Entropy of a five-state model with exclusions on the square lattice

Each site of the infinite square lattice is in one of the states a, b, c, d, e. Nearest neighbours may not form the pairs bd, be, cc, ce or de, in either order. All allowed configurations have weight 1. Bound κ = lim Z^(1/N), where Z sums these weights on a rectangle of N sites with free boundaries. The entropy per site is ln κ.

Bounds are rounded outwards (lower ones down, upper ones up). Gaps and percentages come from the printed numbers.

Let λₙ and μₙ be the growth factors of Z per row on an open strip and on a cylinder, with rows of n sites. Building Z column by column instead uses a matrix S that is symmetric, because the weights are mirror symmetric. Rayleigh's principle for S, with half of a strip as trial vector, gives κ^(n−m) ≥ λₙ/λₘ for odd m < n, and tr Sⁿ gives κⁿ ≤ μₙ for even n (Calkin–Wilf).

Each growth factor is the top eigenvalue of a transfer matrix T. Rows equivalent under spatial symmetry or exchanging b with d form one class. Entry (i, j) sums the weights of all rows of class j that can follow one of class i. Rows that are forbidden, or that nothing can follow, are left out.

Strip of 1, on a, b, c, e: T = [1 2 1 1; 1 1 1 0; 1 2 0 0; 1 0 0 1] has the characteristic factor x³ − 4x² + x + 3, so λ₁ ≈ 3.4605.
Strip of 2, on aa, ab, ac, ae, bb, bc, ee: T = [1 4 2 2 2 4 1; 1 3 2 1 1 3 0; 1 4 1 1 2 2 0; 1 2 1 2 0 0 1; 1 2 2 0 1 2 0; 1 3 1 0 1 2 0; 1 0 0 2 0 0 1] maps (58, 43, 43, 25, 33, 33, 12) to (576, 430, 430, 249, 329, 329, 120), so 576/58 ≤ λ₂ ≤ 120/12. Numerically, λ₂ ≈ 9.9786. Closing it changes nothing, so μ₂ = λ₂.
Cylinder of 3, on aaa, aab, aac, aae, abb, abc, aee, bbb, bbc, eee: T = [1 6 3 3 6 12 3 2 6 1; 1 5 3 2 4 10 1 1 4 0; 1 6 2 2 6 8 1 2 4 0; 1 4 2 3 2 4 3 0 0 1; 1 4 3 1 3 8 0 1 3 0; 1 5 2 1 4 7 0 1 3 0; 1 2 1 3 0 0 3 0 0 1; 1 3 3 0 3 6 0 1 3 0; 1 4 2 0 3 6 0 1 2 0; 1 0 0 3 0 0 3 0 0 1] maps (32, 25, 25, 15, 20, 20, 7, 17, 16, 4) to (817, 630, 647, 372, 507, 507, 177, 427, 411, 102), so 372/15 ≤ μ₃ ≤ 647/25. Numerically, μ₃ ≈ 25.389.

Each eigenvalue lies between a Rayleigh quotient and the largest ratio (Tv)ᵢ/vᵢ of a positive vector (Collatz–Wielandt), and what follows uses those enclosures unrounded, or the exact values. The table takes the best m, and gives the least gap so far in ln κ over the entropy, Δ ≈ 1.08 per site. The time at n = 5 includes finding μ₅.
n | m | κ ≥ | κ ≤ | gap/Δ | time
2 | 1 | 2.8835 | 3.1589 | 8.4% | <0.01 s
3 | 1 | 2.9131 | – | 7.5% | <0.01 s
4 | 3 | 2.9404 | 2.9506 | 0.32% | 0.02 s
5 | 3 | 2.9408 | – | 0.31% | 0.08 s
6 | 5 | 2.94126 | 2.94199 | 0.023% | 0.6 s
7 | 5 | 2.94127 | – | 0.023% | 0.6 s
8 | 7 | 2.941288 | 2.941357 | 0.0022% | 19 s

Parity matters here: λ₃/λ₂ = 2.9430 exceeds κ and μ₃^(1/3) = 2.9391 is below κ.

Altogether 1.078847 ≤ ln κ ≤ 1.078872. Averaging each interaction independently, like Pauling, gives κ ≈ 5 × (16/25)² = 2.0480, whose logarithm lies 34% of Δ below the lower bound.